Free energy of the Blume–Capel model on the honeycomb lattice with third neighbours

The infinite honeycomb lattice with third neighbours has sites A and B in each cell (x,y). With a bare letter meaning cell 0, the bonds of type 1 are the translates of A–B, A–B(−1,0) and A–B(0,−1); those of type 2 are the translates of A–B(−1,−1), A–B(−1,1) and A–B(1,−1). Each site has a spin σ = +1, 0 or −1. The Boltzmann weight has a factor (4/5)^(σᵢσⱼ) for each bond of type 1, (7/8)^(σᵢσⱼ) for each bond of type 2 and 5^(σᵢ²) for each site. Z sums these weights on a box of N sites with free boundaries. Bound p = lim (ln Z)/N, which is −βf per site.

Bounds are rounded outwards (lower ones down, upper ones up). Gaps and percentages come from the printed numbers.

Give the states +, 0, − independent probabilities (5/11, 1/11, 5/11) on every site. By Gibbs–Bogoliubov, p is at least any state's entropy plus its mean log weight, here 0.93477 + (10/11) ln 5, so p ≥ 2.3978.

Order the sites by y, then x, then letter, and write the weight as a product of one factor W per site, which depends on that site and on a few earlier ones, its shield. Summing over the last site turns its W into a number R(shield), and so on backwards, so each site multiplies Z by between min R and max R. Moving a positive factor from some sites in one W to their translates in another leaves p unchanged, and can make R more even. Each site is numbered 0, and its shield 1, 2, … is the first k of its list, but always includes those before the semicolon, with which it interacts.
A: B(−1,0), B(1,−1), B(0,−1), B(−1,−1); A(1,−1), B(−2,0), B(2,−1)
B: A, A(1,−1); B(−1,0), B(1,−1), B(2,−1), B(0,−1), B(−2,0)
Shield states are listed up to reversing all spins.

With nothing moved, only the sites that interact with site 0 matter.
A: W = (4/5)^(σ₀σ₁ + σ₀σ₃) · (7/8)^(σ₀σ₂ + σ₀σ₄) · 5^(σ₀²). The 41 sums run from R(++−−) = 2×5.00 + 1 = 11.00 to R(++++) = 2.45 + 1 + 10.20 = 13.65.
B: W = (4/5)^(σ₀σ₁) · (7/8)^(σ₀σ₂) · 5^(σ₀²), so R(++) = 7/2 + 1 + 50/7 = 163/14, R(+0) = 4 + 1 + 25/4 = 45/4, R(+−) = 32/7 + 1 + 175/32 = 2473/224, R(0+) = 35/8 + 1 + 40/7 = 621/56, R(00) = 2×5 + 1 = 11.
Hence, rounding outwards, 11.00 × 11 ≤ e^(2p) ≤ 13.66 × 163/14, and 2.397 ≤ p ≤ 2.535.

At k = 4, move factors from 3 of A to 0 of B; 1,3 of A to 0,4 of B; 2,3 of A to 0,3 of B and 3,4 of A to 0,3 of B.
A: W = (4/5)^(σ₀σ₁ + σ₀σ₃) · (7/8)^(σ₀σ₂ + σ₀σ₄) · 5^(σ₀²) · (39/40)^(σ₃²) · (23/24)^(σ₁σ₃) · (37/38)^(σ₂σ₃ + σ₃σ₄). The 41 sums run from R(+−−−) = 6.299 + 0.965 + 3.692 ≈ 10.96 to R(++0+) = 3.063 + 1 + 8.163 ≈ 12.23.
B: W = (4/5)^(σ₀σ₁) · (7/8)^(σ₀σ₂) · 5^(σ₀²) · (40/39)^(σ₀²) · (24/23)^(σ₀σ₄) · (38/37)^(2σ₀σ₃). The 41 sums run from R(0000) = 2×5.13 + 1 = 11.26 to R(++−−) = 3.26 + 1 + 8.06 = 12.32.
Hence, rounding outwards, 10.95 × 11.25 ≤ e^(2p) ≤ 12.23 × 12.33, and 2.406 ≤ p ≤ 2.508.

Next, arbitrary moved factors are optimized for each side separately, the lower one by a local search. The upper bound is then the Markov entropy decomposition, which replaces the entropy per site by that of a site given its shield. Gaps are relative to Δ = p − 2.1716, the gain over uniformly random states, which is 0.274 at the midpoint of the best bounds.
k | shield states | p ≥ | p ≤ | gap/Δ | time
2 | 46 | 2.399 | 2.524 | 46% | 0.1 s
3 | 55 | 2.399 | 2.491 | 34% | 0.1 s
4 | 82 | 2.410 | 2.488 | 28% | 0.2 s
5 | 244 | 2.424 | 2.468 | 16% | 0.3 s
6 | 730 | 2.431 | 2.459 | 10% | 0.7 s
7 | 2,188 | 2.438 | 2.454 | 5.8% | 8 s

Adding A(1,−1) for A and B(2,−1) for B at k = 5 divides the gap by 1.8, while adding B(1,−1) for B at k = 4 removes 15% of it. The Bethe approximation, 2.4399, is not excluded by the bounds. At k = 5, the upper bound is 2.535 with nothing moved, 2.524 with one-site factors and 2.468 with pairs, as with all factors.

The local distribution that attains the k = 7 upper bound has, uncertified, ⟨σᵢσⱼ⟩ = −0.266 on type 1, ⟨σᵢσⱼ⟩ = −0.225 on type 2 and ⟨σᵢ²⟩ = 0.920, against 0, 0 and 0.909 in the product state. With the weight 5^(σᵢ²) changed to w^(σᵢ²), w = 15/4 gives p ≤ 2.193 and w = 20/3 gives p ≤ 2.722. As p is convex in ln w, with slope ⟨σᵢ²⟩, chords to p ≥ 2.438 prove 0.85 ≤ ⟨σᵢ²⟩ ≤ 0.99, averaged over sites.